Three lower bounds compared for a hindered plane rotor

A plane rotor has H = −d²/dθ² + V with V = −(1/10) cos 2θ + (1/5) cos 4θ, on 2π-periodic functions and in units of its rotational constant. E₀ is its lowest energy. Bound E₀ by a solvable potential, by a factorization and by Temple's inequality.

Bounds are rounded outwards (lower ones down, upper ones up). Gaps, percentages and ratios of misses come from the rounded numbers as printed.

The ground state has no node, so work among states even in θ. With c = cos θ ∈ [−1, 1], V = 8c⁴/5 − 9c²/5 + 3/10.

Without V, level n is n². Since
  V + 33/160 = 8c⁴/5 − 9c²/5 + 81/160 = (8/5)(c² − 9/16)² ≥ 0
min–max gives E₀ ≥ −33/160.

For real W(θ), integrating ‖ψ′ + Wψ‖² by parts gives H = A†A + U, with A = d/dθ + W and U = V + W′ − W². As A†A ≥ 0, E₀ ≥ inf U, and a number lies under U if the difference can be written with no negative term. With W = (bc³ + ac) sin θ, U = b²c⁸ + (2ab − b²)c⁶ + (a² − 2ab + 4b + 8/5)c⁴ + (−a² + 2a − 3b − 9/5)c² + 3/10 − a, and inf U is largest near a = 0.295 and b = −0.399. For W = (59c/200 − 2c³/5) sin θ,
  W′ = −8c⁴/5 + 179c²/100 − 59/200 and W² = −4c⁸/25 + 99c⁶/250 − 12921c⁴/40000 + 3481c²/40000
  U = 4c⁸/25 − 99c⁶/250 + 12921c⁴/40000 − 3881c²/40000 + 1/200
  U + 3/500 = (4/25)(c⁴ − 99c²/80 + 1/4)² + (1 − c²)(c²/500 + 1/40000) + 39/40000 ≥ 0
so E₀ ≥ −3/500 = −0.006.

Let E₁ be the next level in this sector. Without V, level n is n². Since
  V + 33/160 = 8c⁴/5 − 9c²/5 + 81/160 = (8/5)(c² − 9/16)² ≥ 0
min–max gives E₁ ≥ 1 − 33/160 = 127/160 > 3/4. If E₁ ≥ ρ, then (H − E₀)(H − ρ) ≥ 0, so a state of mean energy η < ρ and variance σ² gives Temple's bounds η − σ²/(ρ − η) ≤ E₀ ≤ η.

For ψ = 1, (H − 3/10)ψ = 8c⁴/5 − 9c²/5. Averaging over the normalized measure, ⟨cⁿ⁺²⟩/⟨cⁿ⟩ = (n + 1)/(n + 2) and odd moments vanish, so ⟨c²⟩ = 1/2, ⟨c⁴⟩ = 3/8, ⟨c⁶⟩ = 5/16 and ⟨c⁸⟩ = 35/128. Then
  (ψ, (H − 3/10)ψ) = ⟨8c⁴/5 − 9c²/5⟩ = 3/5 − 9/10 = −3/10
  ‖(H − 3/10)ψ‖² = ⟨64c⁸/25 − 144c⁶/25 + 81c⁴/25⟩ = 7/10 − 9/5 + 243/200 = 23/200
so η = 3/10 − 3/10 = 0 and σ² = 23/200 − (3/10)² = 1/40. Thus E₀ ≥ −(1/40)/(3/4) = −1/30 > −0.0334.

So −0.0060 ≤ E₀ ≤ 0.0000, a gap of 2.9% of the zero-point energy (0.204). Numerically (uncertified) E₀ ≈ −0.00245. On the same scale the lower bounds −0.2063, −0.0060 and −0.0334 miss it by 100%, 1.7% and 15%, and the upper by 1.2%. Here the factorization comes 0.03095/0.00355 ≈ 8.7 times closer than Temple's inequality.